Glauber dynamics of the Ising antiferromagnet on the three-leg tube

Every site of the three-leg tube (each site has 2 leg bonds and 2 rung bonds) has a spin + or −. A configuration's weight has a factor 2/5 per leg bond with equal spins and 9/10 per rung bond with equal spins. At rate 1 each site is redrawn given the rest. Bound the generator's least nonzero decay rate Δ, for all large periodic systems whose length is a multiple of 6 cells.

All bounds and ranges are rounded outwards (lower limits down, upper ones up). The percentage width comes from the printed bounds.

Dobrushin's bound. A one-site difference between two coupled copies heals at rate 1. It spreads to a neighbour no faster than its influence, the total variation by which it changes that neighbour's law. So Δ ≥ 1 − Σ influence. Throughout, outside neighbours are treated as independent, even if shared or adjacent, which only adds cases. A site's law, as one neighbour (the partner) changes, with one row for each value of its odds:
other neighbours | odds +:− without the partner | P(+) if the partner is +, − | influence (decimals rounded up)
leg bond:
leg +, rung ++ | 81:250 | 81/706, 81/181 | 0.3328
leg +, rung +− | 2:5 | 4/29, 1/2 | 21/58
leg +, rung −− | 40:81 | 16/97, 100/181 | 0.3876
leg −, rung ++ | 81:40 | 81/181, 81/97 | 0.3876
leg −, rung +− | 5:2 | 1/2, 25/29 | 21/58
leg −, rung −− | 250:81 | 100/181, 625/706 | 0.3328
rung bond:
leg ++, rung + | 18:125 | 81/706, 4/29 | 475/20474
leg ++, rung − | 8:45 | 4/29, 16/97 | 76/2813
leg +−, rung + | 9:10 | 81/181, 1/2 | 19/362
leg +−, rung − | 10:9 | 1/2, 100/181 | 19/362
leg −−, rung + | 45:8 | 81/97, 25/29 | 76/2813
leg −−, rung − | 125:18 | 25/29, 625/706 | 475/20474
With the largest influences rounded up, 1 − (2·0.3876 + 2·19/362) gives Δ ≥ 0.119.

Pairs. Minus the generator is a sum H of projectors hₓ = 1 − (conditional average over site x), which commute unless adjacent, so H² ≥ H + Σ{h,h′} over bonds. Also {h,h′} ≥ −c(h + h′), with c the two sites' maximal correlation given the rest. The largest distinct values:
bond | their odds without each other | joint weights | c²
leg | 40:81, 40:81 | [[1600,8100], [8100,6561]] | 0.1502
rung | 9:10, 9:10 | [[81,100], [100,100]] | 1900²/(181·200·181·200) = 361/131044
So the largest c on each bond equals the largest influence, and this gains nothing on Dobrushin.

The coefficient of h may depend on the other sites, which h leaves alone. An exact check shows {h,h′} + ah + a′h′ ≥ 0 with these a, listed by the site's odds without its partner, for partner +, −:
leg bond: 81:250 → 0.387, 0.322; 250:81 → 0.322, 0.387; 2:5 → 0.381, 0.357; 40:81 → 0.384, 0.394; 81:40 → 0.394, 0.384; 5:2 → 0.357, 0.381
rung bond: 18:125 → 0.024, 0.024; 45:8 → 0.026, 0.035; 125:18 → 0.024, 0.024; 8:45 → 0.035, 0.026; 9:10 → 0.053, 0.053; 10:9 → 0.053, 0.053
Over its bonds, a site's a add up, for example, to 2·0.381 + 0.024 + 0.035 = 0.821 amid leg ++, rung +−; 0.322 + 0.394 + 2·0.053 = 0.822 amid leg +−, rung ++; 0.357 + 0.357 + 0.053 + 0.053 = 0.82 amid leg +−, rung +−; 2·0.384 + 2·0.026 = 0.82 amid leg ++, rung −−; 0.322 + 0.394 + 2·0.053 = 0.822 amid leg +−, rung −−; 2·0.384 + 2·0.026 = 0.82 amid leg −−, rung ++; 2·0.381 + 0.035 + 0.024 = 0.821 amid leg −−, rung +−. The largest possible sum is 0.822, so Δ ≥ 0.178.

Clusters. A semidefinite program shares the products in H² among the bonds and the connected sets of k sites, so that each set's Σb{h,h′} + Σah is ≥ 0 for every boundary. Then Δ ≥ 1 − Σa, summed over the sets that contain a site.
k | shapes | boundary cases | Δ ≥ (each a constant) | Δ ≥ (each a depends on the neighbours) | unknowns in the latter | seconds
2 | 2 | 42 | 0.119 | 0.180 | 24 | 0.02
3 | 3 | 259 | 0.193 | 0.230 | 100 | 0.3
4 | 7 | 1645 | 0.211 | 0.234 | 273 | 16
Without the positive products of non-neighbours, k = 4 gives 0.232.

Upper bound. Δ ≤ ⟨H²⟩/⟨H⟩ for any test function. Take Σεₓuₓ, with u = 1, −1 on +, − and ε having phases in multiples of π/3 whose differences have mean cosine −1 on leg bonds and −1/2 on rung bonds (averaging over the pattern's symmetric images gives every such bond that mean). With dₓ = hₓuₓ, the ratio is 1 + 2Σ_bonds Re(ε*ε′)⟨dd′⟩/Σ_sites |ε|²⟨d²⟩. Each average lies between its extremes over all boundary conditions of a surrounding patch:
patch | ⟨d²⟩ | ⟨dd′⟩ leg | ⟨dd′⟩ rung | Δ ≤
8 sites (0.02 s) | 0.609 to 0.746 | 0.222 to 0.261 | 0.0209 to 0.0292 | 0.377
10 sites (0.02 s) | 0.642 to 0.715 | 0.227 to 0.258 | 0.0219 to 0.0278 | 0.335
14 sites (0.04 s) | 0.666 to 0.698 | 0.24 to 0.249 | 0.0239 to 0.0256 | 0.279
20 sites (0.8 s) | 0.68 to 0.687 | 0.245 to 0.247 | 0.0245 to 0.025 | 0.252
Per cell, the last is 1 + (−6·0.245 − 3·0.0245)/(3·0.687). So 0.234 ≤ Δ ≤ 0.252, a width of 7.1% of the upper bound.